Bounds on the lowest ²Σ⁺ and ⁴Σ⁺ levels of BHeH⁵⁺ (line with spacings R and 3R/2, R = 1 bohr)

Three electrons move in the continuum around fixed nuclei: He, B and H lie on a line in that order, with spacings R and 3R/2, where R = 1. In atomic units Ĥ = h₁ + h₂ + h₃ + 1/r₁₂ + 1/r₁₃ + 1/r₂₃, with h = −∇²/2 − 2/r_He − 5/r_B − 1/r_H. Energies omit the nuclear repulsion, 10/1 + 5/1.5 + 2/2.5 ≈ 14.133. The point group is C∞v, of whose rotations about the z axis only multiples of 45° are used to sort the states. In each of the sectors ²Σ⁺ (totally symmetric) and ⁴Σ⁺, the levels are E₀ ≤ E₁ ≤ …, with each multiplet counted once. Enclose E₀.

Bounds are rounded outwards (lower ones and ρ down, upper ones up). Percentage gaps come from the printed numbers.

The simplest bound unites the centres. With the hydrogen-like g_A = −∇²/2 − 8/r_A, h = (1/4)g_He + (5/8)g_B + (1/8)g_H, so dropping the repulsion and filling each g's shells gives at least −72 for doublets (1s² 2s) and −48 for quartets (1s 2s 2p). The states of h below −1.59 are counted by the eigenvalues above 1 of its Birman–Schwinger kernel. Expanding that in 1950 Sturmians, with a bound on the rest, shows that eigenvalue number 31 is at most 0.947, so there are only 30: 10×σ + 6×π + 3×δ + φ. Gaussian orbitals |i⟩ approximate those, and 6×σ + 3×π + δ more allow for correlation. Bounds on their residuals prove h ≥ Σ eᵢ|i⟩⟨i| − 1.59(1 − P), where P projects on all 44. These are the main ones used below, with their radius about the centre of charge, their mean inverse distance from each kind of centre (which shows where they sit) and their e:

orbital | √⟨r²⟩ | ⟨1/r_He⟩ | ⟨1/r_B⟩ | ⟨1/r_H⟩ | e
1σ | 0.351 | 1.02 | 4.99 | 0.66 | −15.183
2σ | 0.981 | 2.29 | 1.31 | 0.46 | −7.105
1π | 0.973 | 0.90 | 1.36 | 0.58 | −5.404
3σ | 1.19 | 0.61 | 1.30 | 1.04 | −5.285
4σ | 1.4 | 1.06 | 0.96 | 0.73 | −3.837
5σ | 1.9 | 0.84 | 0.81 | 0.70 | −3.325
1δ | 1.7 | 0.62 | 0.72 | 0.48 | −2.955
6σ | 2.2 | 0.58 | 0.75 | 0.71 | −2.860
1φ | 2.6 | 0.42 | 0.45 | 0.37 | −1.831

Without repulsion a configuration has its bare energy, the sum of its e. Bazley's projection restores part of the repulsion: by Cauchy–Schwarz, 1/r₁₂ is at least the operator that is (Q r₁₂ Q)⁻¹ on a set Q of orbital pairs and 0 elsewhere. One use of it is to split Ĥ into pairs, as half the sum of hᵢ + hⱼ + 2/rᵢⱼ. Each term is then above −20.190 (³Σ⁺) as a triplet and −25.105 (¹Σ⁺) as a singlet. That gives (3/4)(−20.190 − 25.105) ≥ −33.972 for doublets, which have on average 3/2 pairs of each kind, and (3/2)(−20.190) ≥ −30.285 for quartets, whose three pairs are all triplets. With the three projected repulsions kept together, a state with an electron outside P is only known to lie above the other two electrons' bound plus that electron's −1.59. That is a ceiling on the bounds, at −27.640 − 1.59 = −29.230 for doublets and −21.211 − 1.59 = −22.801 for quartets. With all pairs in Q, the sectors with the lowest bounds are:

sector | lowest configuration | bare | configurations | E₀ ≥
²Σ⁺ | (1σ)² 2σ | −15.183 − 15.183 − 7.105 = −37.471 | 3328 | −32.587
²Π | (1σ)² 1π | −15.183 − 15.183 − 5.404 = −35.770 | 4741 | −30.834
²Δ | (1σ)² 1δ | −15.183 − 15.183 − 2.955 = −33.321 | 3508 | −29.351
²Φ | (1σ)² 1φ | −15.183 − 15.183 − 1.831 = −32.197 | 2349 | ceiling
⁴Σ⁺ | 1σ 2σ 3σ | −15.183 − 7.105 − 5.285 = −27.573 | 1412 | −24.928
⁴Π | 1σ 2σ 1π | −15.183 − 7.105 − 5.404 = −27.692 | 2245 | −24.679
⁴Δ | 1σ 2σ 1δ | −15.183 − 7.105 − 2.955 = −25.243 | 1628 | −22.978
⁴Σ⁻ | 1σ (1π)² | −15.183 − 5.404 − 5.404 = −25.991 | 1076 | −22.930
⁴Φ | 1σ 2σ 1φ | −15.183 − 7.105 − 1.831 = −24.119 | 1085 | ceiling

The next bare energies in ²Σ⁺ are (1σ)² 3σ at −35.651, (1σ)² 4σ at −34.203 and (1σ)² 5σ at −33.691. The next bare energies in ⁴Σ⁺ are 1σ 2σ 4σ at −26.125, 1σ 2σ 5σ at −25.613 and 1σ 2σ 6σ at −25.148. With Q limited to pairs of the lowest orbitals (28 s in all), the ceiling and the first two levels' bounds are:

orbitals | ²Σ⁺ ceiling | E₀ ≥ | E₁ ≥ | ⁴Σ⁺ ceiling | E₀ ≥ | E₁ ≥
2 | −29.647 | −33.343 | −33.181 | −22.908 | −26.604 | −25.156
4 | −29.640 | −33.336 | −33.173 | −22.908 | −26.604 | −25.156
5 | −29.595 | −33.123 | −31.843 | −22.901 | −25.149 | −25.135
7 | −29.580 | −33.052 | −31.481 | −22.867 | −25.088 | −24.138
12 | −29.561 | −33.028 | −31.428 | −22.863 | −25.054 | −23.758
18 | −29.554 | −33.017 | −31.416 | −22.862 | −25.050 | −23.734
30 | −29.542 | −32.992 | −31.394 | −22.854 | −25.032 | −23.722
37 | −29.506 | −32.908 | −31.344 | −22.829 | −24.993 | −23.672
44 | −29.230 | −32.587 | −31.012 | −22.801 | −24.928 | −23.629

For a normalized ψ of K symmetrized correlated Gaussians, λ = ⟨Ĥ⟩ is an upper bound and r = (Ĥ − λ)ψ is the residual. If λ < ρ ≤ E₁, then (Ĥ − E₀)(Ĥ − ρ) ≥ 0, which gives Temple's E₀ ≥ λ − ‖r‖²/(ρ − λ). Even with half its kinetic energy, h is certified to stay above −30. So with T the electrons' kinetic energy and any s > 0, Ĥ + c ≥ (T + s)/2 for c = 90 + s/2. Dividing the product by Ĥ + c discounts the residual's short wavelengths, and gives the weighted bound E₀ ≥ λ − μ(ρ + c)/(ρ − λ) for a certified μ ≥ 2⟨r|(T + s)⁻¹|r⟩. Both norms are rounded up far enough to cover the rounding of λ.

²Σ⁺ has ρ = −31.02, s = 20 and c = 100:

K | λ | ‖r‖² | μ | Temple's bound | weighted bound | seconds
4 | −31.943 | 216 | 0.512 | −266.0 | −70.208 | 0.1
8 | −32.159 | 163 | 0.236 | −175.3 | −46.452 | 0.3
16 | −32.258 | 108 | 0.0969 | −119.5 | −37.658 | 0.8
32 | −32.302 | 59.1 | 0.0289 | −78.5 | −33.858 | 2.2
64 | −32.316 | 32.8 | 0.00698 | −57.7 | −32.688 | 6.5
128 | −32.3194 | 15.4 | 0.00133 | −44.2 | −32.3901 | 25
256 | −32.3199 | 7.36 | 0.000259 | −37.99 | −32.3337 | 89

In the last row ρ − λ = 1.2999, so the weighted bound subtracts 0.000259·68.98/1.2999 ≤ 0.0138.

⁴Σ⁺ has ρ = −23.629, s = 20 and c = 100:

K | λ | ‖r‖² | μ | Temple's bound | weighted bound | seconds
4 | −24.527 | 144 | 0.350 | −184.9 | −54.293 | 0.09
8 | −24.705 | 97.7 | 0.201 | −115.6 | −38.972 | 0.2
16 | −24.837 | 78.4 | 0.101 | −89.8 | −31.223 | 0.5
32 | −24.884 | 42.7 | 0.0323 | −59.0 | −26.850 | 2.1
64 | −24.899 | 25.7 | 0.00890 | −45.2 | −25.435 | 6.4
128 | −24.903 | 14.8 | 0.00231 | −36.6 | −25.042 | 21
256 | −24.9042 | 8.04 | 0.000449 | −31.21 | −24.9311 | 88

In the last row ρ − λ = 1.2752, so the weighted bound subtracts 0.000449·76.371/1.2752 ≤ 0.0269.

Here are the lower bounds together. In brackets is each one's gap to the best upper bound, relative to the ionization energy (the ion's ground energy, from a separate trial function, less this level's upper bound: −27.401 + 32.319 = 4.918 for ²Σ⁺) and the mean electron repulsion (2.509 for ⁴Σ⁺).

method | ²Σ⁺ | ⁴Σ⁺
united centres | −72 (807%) | −48 (921%)
bare | −37.471 (105%) | −27.573 (106%)
pairs | −33.972 (34%) | −30.285 (214%)
Bazley, 44 orbitals | −32.587 (5.4%) | −24.928 (0.95%)
Temple | −37.99 (115%) | −31.21 (251%)
weighted | −32.3337 (0.28%) | −24.9311 (1.1%)
E₀ ∈ | [−32.3337, −32.3199] | [−24.928, −24.9042]

⁴Σ⁺ − ²Σ⁺ is in [7.3919, 7.4295], and the first row whose bound on ⁴Σ⁺ proves that order is "bare". Adding at least 14.133 for the centres puts ²Σ⁺ above −18.201, at least 5.771 above separated ground-state B³⁺ + He⁺ + H⁺ (at most −(5 − 5/16)² − 2 ≤ −23.972, by a screened 1s² trial function). Adding at least 14.133 for the centres puts ⁴Σ⁺ above −10.795, at least 4.205 above separated ground-state B⁴⁺ + He⁺ + H (−25/2 − 2 − 1/2 = −15). The lowest doublet is ²Σ⁺, as the same methods give ²Π ≥ −30.834, ²Δ ≥ −29.351 and at least −29.230 in every other sector. The lowest quartet is ⁴Σ⁺, as the same methods give ⁴Π ≥ −24.679, ⁴Δ ≥ −22.978, ⁴Σ⁻ ≥ −22.930 and at least −22.801 in every other sector. The last trial functions have these means, which are not bounds (Σ runs over the electrons or their pairs, and equivalent centres are averaged):

state | kinetic energy | r₁₂ | Σ1/rᵢⱼ | Σ1/r_He | Σ1/r_B | Σ1/r_H
²Σ⁺ | 25.624 | 0.924 | 4.847 | 4.332 | 10.474 | 1.757
⁴Σ⁺ | 18.822 | 1.47 | 2.509 | 3.881 | 7.242 | 2.264